Temple's inequality for a particle on the 3-sphere

A particle on the unit 3-sphere has H = −∇² + V with V = −cos²θ − 2 cos⁴θ (ħ²/2m = 1), where θ is the angle from a pole. E₀ is its lowest energy. Enclose E₀ from the mean and variance of H in simple states, with a proved bound on the next level.

Bounds are rounded outwards (lower ones down, upper ones up), and energy variances are rounded up. Gaps and percentages come from the rounded numbers as printed.

The ground state has no node, so work among functions of θ alone. Here ∇²ψ = ψ″ + 2ψ′ cot θ, with weight sin²θ. With c = cos θ ∈ [−1, 1], V = −2c⁴ − c².

Let E₁ be the next level in this sector. Without V, level n is n(n + 2). Since
  V + 3 = −2c⁴ − c² + 3 = (1 − c²)(2c² + 3) ≥ 0
min–max gives E₁ ≥ 3 − 3 = 0.

If E₁ ≥ ρ, then (H − E₀)(H − ρ) ≥ 0, so a state of mean energy η < ρ and variance σ² gives Temple's bounds η − σ²/(ρ − η) ≤ E₀ ≤ η. Take ρ = 0.

For ψ = 1 + c²/3, (H + 1)ψ = −2c⁶/3 − 7c⁴/3 + 2c² + 1/3. Averaging over the normalized measure, ⟨cⁿ⁺²⟩/⟨cⁿ⟩ = (n + 1)/(n + 4) and odd moments vanish, so ⟨c²⟩ = 1/4, ⟨c⁴⟩ = 1/8, ⟨c⁶⟩ = 5/64, ⟨c⁸⟩ = 7/128, ⟨c¹⁰⟩ = 21/512 and ⟨c¹²⟩ = 33/1024. Then
  ‖ψ‖² = ⟨c⁴/9 + 2c²/3 + 1⟩ = 1/72 + 1/6 + 1 = 85/72
  (ψ, (H + 1)ψ) = ⟨−2c⁸/9 − 13c⁶/9 − 5c⁴/3 + 19c²/9 + 1/3⟩ = −7/576 − 65/576 − 5/24 + 19/36 + 1/3 = 19/36
  ‖(H + 1)ψ‖² = ⟨4c¹²/9 + 28c¹⁰/9 + 25c⁸/9 − 88c⁶/9 + 22c⁴/9 + 4c²/3 + 1/9⟩ = 11/768 + 49/384 + 175/1152 − 55/72 + 11/36 + 1/3 + 1/9 = 215/768
so η = −1 + (19/36)/(85/72) = −47/85 and σ² = (215/768)/(85/72) − (38/85)² < 0.0373. Thus E₀ ≥ −47/85 − 0.0373/(47/85) > −0.6204.

So −0.6204 ≤ E₀ ≤ −0.5529, a gap of 2.8% of the zero-point energy (2.44). Numerically (uncertified) E₀ ≈ −0.55502. On the same scale the lower bound misses it by 2.7%, and the upper by 0.087%. By Eckart's inequality this state has a squared overlap of at least (ρ − η)/(ρ − E₀) ≥ (47/85)/(0.6204) ≥ 0.89 with the true one.